Two spin-½ fermions on a ring with two barriers

Two spin-½ fermions (ħ = m = 1) move in the continuum on a ring of circumference 12, with −6 ≤ x ≤ 6, in the potential v(x) = 2χ[−3.25, −2.75] + 0.5χ[2.5, 3.5], where χ is 1 on its interval and 0 elsewhere. They have the Gaussian repulsion w(r) = exp(−r²) along the chord r = (12/π)|sin(πΔx/12)|. E is the lowest singlet without flux. What does a flux Φ of half a quantum do?

Bounds, including those on one-particle levels, are rounded outwards (lower ones down, upper ones up). Tabulated gaps come from the printed numbers.

The lowest one-particle levels are:
Φ | orbital | free wavenumber | energy to first order in v | certified at least
0 | 1 | 0 | 0 + 0.1250 | 0.0714
0 | 2, 3 | ±(1/6)π | 0.1371 + 0.1250 ± 0.1222 | 0.1396, 0.3126
0 | 4, 5 | ±(1/3)π | 0.5483 + 0.1250 ± 0.1140 | 0.5584, 0.7671
½ | 1, 2 | ±(1/12)π | 0.0343 + 0.1250 ± 0.0419 | 0.0888, 0.1079
Dropping w gives E ≥ 2 × 0.0714 = 0.1428.

A preliminary trial state gives E ≤ 0.2. Bazley's inequality w ≥ P[P(w + c)⁻¹P]⁻¹P − c holds for any projection P and shift c > 0. If P keeps the orbital products with energy under the cutoff 0.2 + c, all others stay at or above 0.2, and a finite matrix gives the bound. For the orbitals (1,1) alone, ⟨w⟩ ≈ 0.169 would become 1/13.81 − 0.05 ≈ 0.022 at c = 0.05. The cutoff 0.25 keeps (1,1) and (1,2), where 1/(w + 0.05) ≈ [[13.815, 0], [0, 7.709]]. From unrounded entries and orbital energies, H becomes [[0.165, 0], [0, 0.291]], which gives 0.165. The best trial state's main configurations in the first eight orbitals have these uncertified weights.
orbitals | energy | in that matrix's lowest state | in the best trial state
(1,1) | 2 × 0.0714 = 0.1428 | 1.0000 | 0.7563
(2,2) | 2 × 0.1396 = 0.2792 | left out | 0.2320
(3,3) | 2 × 0.3126 = 0.6252 | left out | 0.0074
(1,3) | 0.0714 + 0.3126 = 0.3840 | left out | 0.0025
(4,4) | 2 × 0.5584 = 1.1168 | left out | 0.0010
(5,5) | 2 × 0.7671 = 1.5342 | left out | 0.0004
(2,4) | 0.1396 + 0.5584 = 0.6980 | left out | 0.0002
all others | – | under 0.0005 | 0.0002

Rayleigh–Ritz gives upper bounds, and gaps are relative to w's effect, 0.0517.
c | cutoff | states | lower | upper | gap | time
0.05 | 0.25 | 2 | 0.16 | 0.32 | 309% | 40 ms
0.3 | 0.5 | 5 | 0.188 | 0.202 | 27% | 40 ms
1 | 1.2 | 13 | 0.1938 | 0.1955 | 3.3% | 50 ms
3 | 3.2 | 38 | 0.194481 | 0.194553 | 0.14% | 40 ms
10 | 10.2 | 120 | 0.194499 | 0.194516 | 0.033% | 70 ms
So 0.194499 ≤ E ≤ 0.194516. Even without w, the enclosures of the orbital energies would leave a gap of 1.7×10⁻⁵. The trial state has ⟨w⟩ ≈ 0.0138 and largest natural occupations 1.517, 0.464, 0.015, 0.002.

The same method encloses the other states.
state | bound without w | main orbitals and weight | lower | upper | minus E
lowest triplet at Φ = 0 | 0.2110 | (1,2), over 99% | 0.214887 | 0.214899 | [0.020371, 0.020400]
lowest singlet at Φ = ½ | 0.1776 | (1,1), 57% | 0.210434 | 0.210446 | [0.015918, 0.015947]
lowest triplet at Φ = ½ | 0.1967 | (1,2), over 99% | 0.201833 | 0.201850 | [0.007317, 0.007351]
The flux raises the ground state by between 0.007317 and 0.007351. The ground state is a singlet at Φ = 0 and a triplet at Φ = ½.

Other repulsions give:
w | ground state at Φ = 0 | at Φ = ½ | shift
0.1 exp(−r²) | singlet [0.15719, 0.15722] | singlet [0.19056, 0.19057] | [0.03334, 0.03338]
0.25 exp(−r²) | singlet [0.17111, 0.17114] | triplet [0.19829, 0.19832] | [0.02715, 0.02721]
0.5 exp(−r²) | singlet [0.18362, 0.18364] | triplet [0.19959, 0.19961] | [0.01595, 0.01599]
1.5 exp(−r²) | singlet [0.19964, 0.19966] | triplet [0.20372, 0.20374] | [0.00406, 0.00410]